The equation of state of the t–J model on a chain with four-rings and five sites per cell

Spin-½ electrons move on an infinite one-dimensional lattice with sites A, B, C, D and E in each cell, and the operators c are projected so that no site is doubly occupied. Each cell's bonds, with the far end's cell offset in brackets, are of four types:
  α: A–C
  β: A–D, D–A(1)
  γ: B–D, D–E
  δ: C–E, B–C(1)
Coordination numbers are 3 for A and C, 2 for B and E, and 4 for D.

  H = Σ_bonds [−t T_ij + J(S_i·S_j − (1/4) n_i n_j)],

with T_ij = Σ_σ (c†_iσ c_jσ + h.c.), n_i = n_i↑ + n_i↓ and S_i the spin at i. Here t = 1 and J = 1. Let e(n) be the ground-state energy per site at n electrons per site. What do bounds on it prove about the chemical potential, the charge gap at n = 1/5 and phase separation?

Bounds are rounded outwards (lower ones down, upper ones up), and a tiny safety margin can shift even round values. Percentages come from the printed numbers.

Lower bounds come from Anderson's argument. In a symmetry-averaged state equivalent terms have equal means, so one cell of H − μ Σ n_i has the same mean as any cluster operator h with the same total coefficient for each type of term. That mean is at least the lowest level of h over all particle numbers. The equivalent sites are B ~ E. The coefficients are optimized on the sites B0 D0 A1 C1 E1, and then on A0 B0 C0 D0 E0 A1 C1 D1 E1, there with T_ij and S_i·S_j allowed on further pairs, in 3 s a point. Sites are named by position, so B1 is site B of cell 1. Upper bounds are from matrix-product states of bond dimension up to 56. The gap between the two is given relative to the energy that the upper bound gains over uncorrelated sites, filled at random.

At n = 1/5, with sites numbered from 1 as listed, the coefficients on five sites, at μ = −2.42, round to
  h = −T_34 − 2 T_23 − 2 T_12 − 0.19 T_14 − 1.81 T_45 + S_3·S_4 + 2 S_2·S_3 + 2 S_1·S_2 + 0.98 S_1·S_4 + 1.02 S_4·S_5 − 0.25 n_3 n_4 − 0.5 n_2 n_3 − 0.5 n_1 n_2 − 0.22 n_1 n_4 − 0.28 n_4 n_5 + 2.42 n_3 + 3.18 n_1 + 1.66 n_5 + 2.42 n_4 + 2.42 n_2.
With 0, 1, 2, … electrons the lowest levels are about 0.00, −0.542, −0.530, 1.07, 3.87, 7.16. The proved minimum gives e ≥ [−0.5418 − 2.42]/5 ≥ −0.5924.

The table's other lower bounds, including all those on 9 sites, come from separate certificates that are not shown. Unless stated otherwise, what follows uses the better lower bound in each row. Each certificate holds at every density, as a line of slope μ below e(n).
n | lower bound, 5 sites | lower bound, 9 sites | upper bound | uncorrelated sites | gap | the better bound's line
1/10 | −0.2963 | −0.2963 | −0.2855 | −0.0035 | 3.8% | −0.0001 − 2.962n
1/5 | −0.5924 | −0.5554 | −0.5286 | −0.0140 | 5.2% | −0.0504 − 2.525n
3/10 | −0.8103 | −0.7411 | −0.7171 | −0.0315 | 3.5% | −0.2656 − 1.585n
2/5 | −1.0124 | −0.8763 | −0.8520 | −0.0560 | 3.1% | −0.4207 − 1.139n
1/2 | −1.0978 | −0.9489 | −0.9198 | −0.0875 | 3.5% | −0.7384 − 0.421n
3/5 | −1.1177 | −0.9713 | −0.9475 | −0.1260 | 2.9% | −0.9263 − 0.075n
7/10 | −1.0898 | −0.9678 | −0.9420 | −0.1715 | 3.3% | −1.0441 + 0.109n
4/5 | −1.0602 | −0.9501 | −0.9373 | −0.2240 | 1.8% | −1.1813 + 0.289n
9/10 | −1.0285 | −0.9180 | −0.9034 | −0.2835 | 2.4% | −1.2285 + 0.345n
Exactly, e(0) = 0.

Since e is convex, its slopes on either side of n lie between those of any chords to a lower and a higher density. The best chords give:
  n = 1/10: μ ≥ (−0.2963 − 0)/0.1 ≥ −2.97 and μ ≤ (−0.5286 + 0.2963)/0.1 ≤ −2.32
  n = 1/5: μ ≥ (−0.5554 + 0.2855)/0.1 ≥ −2.70 and μ ≤ (−0.7171 + 0.5554)/0.1 ≤ −1.61
  n = 3/10: μ ≥ (−0.7411 + 0.5286)/0.1 ≥ −2.13 and μ ≤ (−0.8520 + 0.7411)/0.1 ≤ −1.10
  n = 2/5: μ ≥ (−0.8763 + 0.7171)/0.1 ≥ −1.60 and μ ≤ (−0.9198 + 0.8763)/0.1 ≤ −0.43
  n = 1/2: μ ≥ (−0.9489 + 0.8520)/0.1 ≥ −0.97 and μ ≤ (−0.9475 + 0.9489)/0.1 ≤ 0.02
  n = 3/5: μ ≥ (−0.9713 + 0.9198)/0.1 ≥ −0.52 and μ ≤ (−0.9373 + 0.9713)/0.2 ≤ 0.17
  n = 7/10: μ ≥ (−0.9678 + 0.9475)/0.1 ≥ −0.21 and μ ≤ (−0.9373 + 0.9678)/0.1 ≤ 0.31
  n = 4/5: μ ≥ (−0.9501 + 0.9475)/0.2 ≥ −0.02 and μ ≤ (−0.9034 + 0.9501)/0.1 ≤ 0.47
  n = 9/10: μ ≥ (−0.9180 + 0.9373)/0.1 ≥ 0.19
The charge gap at n = 1/5, the jump of the slope, is at most −1.61 + 2.70 = 1.09. Chords cannot show that it is positive.

If two densities coexist, e is linear between them. That rules out these pairs, and any that enclose them:
  0 and 1/5: mixed with weights 1/2 and 1/2, they have energy at least −0.2777, but e(1/10) ≤ −0.2855;
  1/10 and 3/10: mixed with weights 1/2 and 1/2, they have energy at least −0.5187, but e(1/5) ≤ −0.5286;
  1/5 and 2/5: mixed with weights 1/2 and 1/2, they have energy at least −0.7159, but e(3/10) ≤ −0.7171;
  3/10 and 1/2: mixed with weights 1/2 and 1/2, they have energy at least −0.8450, but e(2/5) ≤ −0.8520;
  2/5 and 7/10: mixed with weights 2/3 and 1/3, they have energy at least −0.9068, but e(1/2) ≤ −0.9198;
  3/5 and 9/10: mixed with weights 1/3 and 2/3, they have energy at least −0.9358, but e(4/5) ≤ −0.9373.

At a given μ the density minimizes e − μn. A line a + sn and a trial value Φ of e − μn then require a + (s − μ)n ≤ Φ.
  At μ = −2.3 the state with n = 1/5 reaches −0.0686, so n ≥ (−0.0686 + 0.0001)/(−2.962 + 2.3) ≥ 0.10 and n ≤ (−0.0686 + 0.2656)/(−1.585 + 2.3) ≤ 0.28.
  At μ = −1.6 the state with n = 3/10 reaches −0.2371, so n ≥ (−0.2371 + 0.0504)/(−2.525 + 1.6) ≥ 0.20 and n ≤ (−0.2371 + 0.4207)/(−1.139 + 1.6) ≤ 0.40.
  At μ = −1 the state with n = 2/5 reaches −0.4520, so n ≥ (−0.4520 + 0.2656)/(−1.585 + 1) ≥ 0.31 and n ≤ (−0.4520 + 0.7384)/(−0.421 + 1) ≤ 0.50.
  At μ = −0.3 the state with n = 1/2 reaches −0.7698, so n ≥ (−0.7698 + 0.4207)/(−1.139 + 0.3) ≥ 0.41 and n ≤ (−0.7698 + 1.0441)/(0.109 + 0.3) ≤ 0.68.